Contact forces on a line: energy bounds for AAB, AAC and AABC with masses 1 : 2 : 1

Particles on a continuous line, at zero total momentum, have H = Σpᵢ²/2mᵢ − Σgᵢⱼ δ(xᵢ − xⱼ), with ħ = 1, masses m_A = 1, m_B = 2 and m_C = 1, and couplings g_AA = 1, g_AB = 3, g_AC = 3 and g_BC = 3. Like particles are bosons. Bound the bottom E of the spectrum of AAB, AAC and AABC, and test its stability.

Bounds given as decimals are rounded outwards (lower ones down, upper ones up), and decimal values of ε down. Percentages come from the printed numbers.

Pairs. If the kinetic energy is shared out as Σaᵢⱼpᵢⱼ², with pᵢⱼ conjugate to xᵢ − xⱼ, each attractive pair contributes at least −g²/4a. With μ the reduced mass, the naive a = 1/[2μ(N − 1)], for N particles, drops the pairs' overall motion, and Hall and Post's a = (mᵢ + mⱼ)/(2μΣm) does not. Their optimized version also mixes spectators' momenta into each pᵢⱼ (particles are numbered alphabetically). Percentages are gaps to the best upper bound, relative to its size.
For AAB, the attractive pairs AA and AB get a = (1/2, 3/8) and E ≥ −1/2 + 2 × (−6) = −25/2 (69%), or a = (1/2, 9/16) and E ≥ −1/2 + 2 × (−4) = −17/2 (15%). With p₁₂ = (p₁ − p₂)/2 and p₁₃ = (p₁ − p₃)/2 − (1/4)p₂, the shares can be a = (0.2800, 0.6400), rounded down, and E ≥ −7.925 (7.4%).
For AAC, the attractive pairs AA and AC get a = (1/2, 1/2) and E ≥ −1/2 + 2 × (−9/2) = −19/2 (65%), or a = (2/3, 2/3) and E ≥ −3/8 + 2 × (−27/8) = −57/8 (24%). With p₁₂ = (p₁ − p₂)/2 and p₁₃ = (p₁ − p₃)/2 − (3/20)p₂, the shares can be a = (0.3045, 0.8230), rounded down, and E ≥ −6.289 (9.0%).
For AABC, the attractive pairs AA, AB, AC and BC get a = (1/3, 1/4, 1/3, 1/4) and E ≥ −3/4 + 2 × (−9) + 2 × (−27/4) − 9 = −165/4 (92%), or a = (2/5, 9/20, 2/5, 9/20) and E ≥ −5/8 + 2 × (−5) + 2 × (−45/8) − 5 = −215/8 (25%). With p₁₂ = (p₁ − p₂)/2, p₁₃ = (p₁ − p₃)/2 − (2/9)p₂ − (1/6)p₄, p₁₄ = (p₁ − p₄)/2 − (1/11)p₂ − (1/22)p₃ and p₃₄ = (p₃ − p₄)/2 + (1/8)(p₁ + p₂), the shares can be a = (0.1744, 0.4603, 0.4944, 0.4433), rounded down, and E ≥ −25.39 (18%).

Orderings. Cut space into the orderings of the particles, and split each contact's g into shares y and y′ for the two orderings that meet there. In one ordering, give the particles numbers u that step up by y from left to right. Completing the squares |∂ᵢΨ + 2mᵢuᵢΨ|², with Σmu shifted to 0, absorbs those shares and leaves the energy ε = −2[Σmu² − (Σmu)²/Σm], so E ≥ min ε. One choice is y = g/2. Another is Barta's, 2mᵢuᵢ = −∂ᵢ ln ψ for ψ = exp(−Σκᵢⱼ|xᵢ − xⱼ|) with κ = μg, and then ε is ψ's local energy. Mirror images are counted together.
For AAB, κ = 1/2 (AA) and 2 (AB).
ordering | ε for y = g/2 | 2mu from ψ | its ε
AAB | −51/8 | −5/2, −3/2, 4 | −33/4
ABA | −9 | −5/2, 0, 5/2 | −25/4
Halving is limited by ABA, where u = (0, 3/2, 3) and E ≥ −2[27/2 − 6²/4] = −9 (22%). Barta's choice is limited by AAB, and gives E ≥ −33/4 (12%).
For AAC, κ = 1/2 (AA) and 3/2 (AC).
ordering | ε for y = g/2 | 2mu from ψ | its ε
AAC | −13/3 | −2, −1, 3 | −7
ACA | −9 | −2, 0, 2 | −4
Halving is limited by ACA, where u = (0, 3/2, 3) and E ≥ −2[45/4 − (9/2)²/3] = −9 (56%). Barta's choice is limited by AAC, and gives E ≥ −7 (21%).
For AABC, κ = 1/2 (AA), 2 (AB), 3/2 (AC) and 2 (BC).
ordering | ε for y = g/2 | 2mu from ψ | its ε
AABC | −77/5 | −4, −3, 2, 5 | −26
AACB | −107/5 | −4, −3, 1, 6 | −22
ABAC | −117/5 | −4, −2, 1, 5 | −22
ABCA | −117/5 | −4, −2, 2, 4 | −19
ACAB | −153/5 | −4, −2, 0, 6 | −19
BAAC | −87/5 | −6, 0, 1, 5 | −22
Halving is limited by ACAB, where u = (0, 3/2, 3, 9/2) and E ≥ −2[207/4 − (27/2)²/5] = −153/5 (42%). Barta's choice is limited by AABC, and gives E ≥ −26 (21%).

Best shares. Maximizing min ε, with y + y′ ≥ g at each contact, is a convex problem, whose solution is rounded here. The last column compares its multipliers with the orderings' probabilities in the best one-term trial state, each rounded so that they add up to 1. For AAB:
ordering | y | ε | probability
AAB | 0.5, 1.64 | −7.395 | 0.590 / 0.571
ABA | 1.36, 1.36 | −7.399 | 0.410 / 0.429
So E ≥ −7.399, and with six decimals in y, E ≥ −7.396 (0.24%, 0.05 s).
For AAC:
ordering | y | ε | probability
AAC | 0.5, 1.794 | −5.821 | 0.639 / 0.592
ACA | 1.206, 1.206 | −5.818 | 0.361 / 0.408
So E ≥ −5.821, and with six decimals in y, E ≥ −5.820 (0.90%, 0.01 s).
For AABC:
ordering | y | ε | probability
AABC | 0.5, 1.814, 1.797 | −21.58 | 0.186 / 0.171
AACB | 0.5, 1.79, 1.203 | −21.57 | 0.137 / 0.135
ABAC | 1.454, 1.186, 1.765 | −21.58 | 0.194 / 0.191
ABCA | 1.572, 1.5, 1.235 | −21.57 | 0.212 / 0.224
ACAB | 1.1, 1.21, 1.428 | −21.59 | 0.143 / 0.150
BAAC | 1.546, 0.5, 1.9 | −21.57 | 0.128 / 0.129
So E ≥ −21.59, and with six decimals in y, E ≥ −21.573 (0.20%, 0.03 s).

Upper bounds. The state exp(−Σ c × gap between neighbours) is continuous if each rate c depends only on the two groups that the gap separates, and an ordering then has weight Π1/c, as does its mirror image.
For AAB, ψ has c = 5/2 (A|AB) and 4 (B|AA), and the weighted mean of its ε gives E ≤ −265/36. Rates (2.6, 3.9) give −7.372, and a sum of six such terms gives −7.378 (0.1 s).
For AAC, ψ has c = 2 (A|AC) and 3 (C|AA), and the weighted mean of its ε gives E ≤ −40/7. Rates (2.1, 2.9) give −5.752, and a sum of six such terms gives −5.768 (0.3 s).
For AABC, ψ has c = 4 (A|ABC), 6 (B|AAC), 5 (C|AAB), 7 (AA|BC) and 6 (AB|AC), and the weighted mean of its ε gives E ≤ −21.46. Rates (4.1, 6.1, 4.8, 6.8, 6.1) give −21.512, and a sum of six such terms gives −21.531 (3.0 s).

Result. The same method bounds the fragments, whose energies are the break-up thresholds. For AAB, −7.396 ≤ E ≤ −7.378. The thresholds obey E(AB) ≥ −3 and E(AA) ≥ −1/4, so AAB is stable by at least 4.3. For AAC, −5.820 ≤ E ≤ −5.768. The thresholds obey E(AC) ≥ −9/4 and E(AA) ≥ −1/4, so AAC is stable by at least 3.5. For AABC, −21.573 ≤ E ≤ −21.531. The thresholds obey E(ABC) ≥ −11.001, E(AAB) ≥ −7.396, E(AAC) ≥ −5.820 and E(AC) + E(AB) ≥ −5.250, and the rest are no lower than the last, so AABC is stable by at least 10.